Pairing of 10 active spin-½ atoms in shells of a circular trap: quasi-spin bounds

Above four frozen levels, the model keeps six levels at ε = 0, 1, 2, 3, 4, 5 (in model units), with room for Ω = 5, 6, 7, 8, 9, 10 time-reversed pairs. All 10 spin-½ atoms are paired (seniority 0). With p_j pairs in level j, and S₊ = Σ S_j₊ creating a pair in any state,
H = 2 p₂ + 4 p₃ + 6 p₄ + 8 p₅ + 10 p₆ − G S₊S₋, G = 0.2.
Bound the lowest energy E in this sector.

Bounds are rounded outwards (lower ones down, upper ones up), and the terms that go into them to the safe side. Gaps come from the printed numbers, unless stated otherwise.

The levels are quasi-spins 5/2, 3, 7/2, 4, 9/2, 5, with S_j₊S_j₋ = p_j(Ω_j − p_j + 1). The Fermi sea p = (5, 0, 0, 0, 0, 0) gives E ≤ 0 − 0.2·(5·1) = −1. The total quasi-spin is ≤ 45/2, so its Casimir gives S₊S₋ ≤ 5·41 = 205 and E ≥ 0 − 0.2·205 = −41. The state φ that attains 205 fills each level to 1/9, and has energy (1/9)·260 − 41 ≤ −12.11.

Cooper pairs as bosons. Since p_j ≥ S_j₊S_j₋/Ω_j, Cauchy–Schwarz shows that each pair has at least the energy z, for any z < 0 with G Σ Ω_j/(2ε_j − z) ≤ 1. At z = −4.545 that sum is 0.2·(5/4.545 + 6/6.545 + 7/8.545 + 8/10.545 + 9/12.545 + 10/14.545) < 1, so E ≥ 5·(−4.545) ≥ −22.73.

Cauchy–Schwarz. With weights w = 0.17, 0.172, 0.186, 0.168, 0.156, 0.148 of sum 1, S₊S₋ ≤ Σ S_j₊S_j₋/w_j, so H ≥ Σ f_j(p_j) with convex f_j:
f₁ = −(0.2/0.17) p(6 − p), increments −5.88, −3.53, −1.18, 1.18, 3.53
f₂ = 2 p − (0.2/0.172) p(7 − p), increments −4.98, −2.65, −0.33, 2.00, 4.33, 6.65
f₃ = 4 p − (0.2/0.186) p(8 − p), increments −3.53, −1.38, 0.77, 2.92, 5.08, 7.23, 9.38
f₄ = 6 p − (0.2/0.168) p(9 − p), increments −3.52, −1.14, 1.24, 3.62, 6.00, 8.38, 10.76, 13.14
f₅ = 8 p − (0.2/0.156) p(10 − p), increments −3.54, −0.97, 1.59, 4.15, …, 16.97
f₆ = 10 p − (0.2/0.148) p(11 − p), increments −3.51, −0.81, 1.89, 4.59, …, 20.81
The 5 smallest increments end at −3.53 (next: −3.52) and give p = (2, 1, 1, 0, 1, 0), so E ≥ −9.412 − 4.977 − 3.527 + 0 − 3.539 + 0 ≥ −21.46.

Two-level pieces. Write H as a sum of five pieces, each with one step of the spectrum and a share of G, so that E is at least the sum of their minima. With q pairs above level k, a piece is tridiagonal in q, for two quasi-spins that Perron–Frobenius makes maximal.
k | piece | quasi-spins | q | lowest ≥
1 | 2 q − 0.052 S₊S₋ | 5/2, 20 | 0 to 5 | −3.103
2 | 2 q − 0.056 S₊S₋ | 11/2, 17 | 0 to 5 | −5.651
3 | 2 q − 0.048 S₊S₋ | 9, 27/2 | 0 to 5 | −5.883
4 | 2 q − 0.034 S₊S₋ | 13, 19/2 | 0 to 5 | −4.831
5 | 2 q − 0.01 S₊S₋ | 35/2, 5 | 0 to 5 | −1.621
Piece 1 has diagonal (−0.26, −0.496, −0.524, −0.344, 0.044, 0.64) and off-diagonal −0.052·(√200, √624, √1026, √1184, 30). Shifted by 3.103, its pivots are 2.84, 2.42, 1.88, 1.28, 0.654, 0.019 > 0.
Piece 2 has diagonal (−1.96, −1.696, −1.208, −0.496, 0.44, 1.6) and off-diagonal −0.056·(√1190, √2112, √2592, √2480, √1650). Shifted by 5.651, its pivots are 3.69, 2.94, 2.19, 1.45, 0.723, 0.093 > 0.
Piece 3 has diagonal (−3.36, −2.176, −0.8, 0.768, 2.528, 4.48) and off-diagonal −0.048·(√1890, √3120, 60, √3264, √2070). Shifted by 5.883, its pivots are 2.52, 1.98, 1.45, 0.948, 0.478, 0.39 > 0.
Summing all five, E ≥ −21.09.

Barta. No off-diagonal element of H is positive, so E is at least the least local energy Hψ/ψ of any ψ > 0. With the amplitude Π x_j^p_j on each placement of the 5 pairs, Hψ/ψ = Σ 2ε_j p_j − G[5 + (Σ p_j/x_j)(Σ (Ω_j − p_j) x_j)]. For x = 1, 0.6944, 0.5319, 0.431, 0.3623, 0.3125, the five lowest of the 252 fillings p and the highest are
(0, 5, 0, 0, 0, 0): 10 − 0.2·(5 + 7.201·19.2514) ≥ −18.73
(5, 0, 0, 0, 0, 0): 0 − 0.2·(5 + 5·17.7234) ≥ −18.73
(0, 0, 0, 5, 0, 0): 30 − 0.2·(5 + 11.601·20.5684) ≥ −18.73
(0, 0, 5, 0, 0, 0): 20 − 0.2·(5 + 9.401·20.0639) ≥ −18.73
(0, 0, 0, 0, 5, 0): 40 − 0.2·(5 + 13.80072·20.9119) ≥ −18.72
(2, 0, 0, 0, 0, 3): 30 − 0.2·(5 + 11.6·19.7859) ≥ −16.91
So E ≥ −18.73.

The projected BCS state (S₁₊ + 0.72 S₂₊ + 0.55 S₃₊ + 0.44 S₄₊ + 0.36 S₅₊ + 0.31 S₆₊)⁵|0⟩/5! has a squared norm of about 2861, the t⁵ coefficient of (1 + t)⁵ (1 + 0.5184 t)⁶ (1 + 0.3025 t)⁷ (1 + 0.1936 t)⁸ (1 + 0.1296 t)⁹ (1 + 0.0961 t)¹⁰. It has ⟨p⟩ ≈ 1.57, 1.12, 0.817, 0.618, 0.475, 0.396 and, from unrounded values, Σ 2ε_j⟨p_j⟩ ≤ 16.97927 and ⟨S₊S₋⟩ ≥ 174.91952, so E ≤ 16.97927 − 0.2·174.91952 ≤ −18.0046. Barta's least and greatest local energies Hψ/ψ for a converged ψ > 0 (252 components, 20 ms) give −18.0079 ≤ E ≤ −18.0078, with ⟨p⟩ ≈ 1.57, 1.12, 0.811, 0.613, 0.484, 0.396. That upper bound is a gain of 17.0078 on the sea, of which this projected state misses 0.019%.

The column G = 0.2 gives the gap from each lower bound above to −18.0078, as a share of that gain. The other two use their own gains, and retuned, unrounded bounds.
method | G = 0.05 | G = 0.2 | G = 0.8 | time
Casimir | 4982% | 135% | 21% | <1 ms
bosons | 18% | 28% | 12% | 0.2 s
Cauchy–Schwarz | 2.6% | 20% | 12% | 40 ms
two-level pieces | 504% | 18% | 0.72% | 0.1 s
Barta | 272% | 4.2% | 0.11% | 50 ms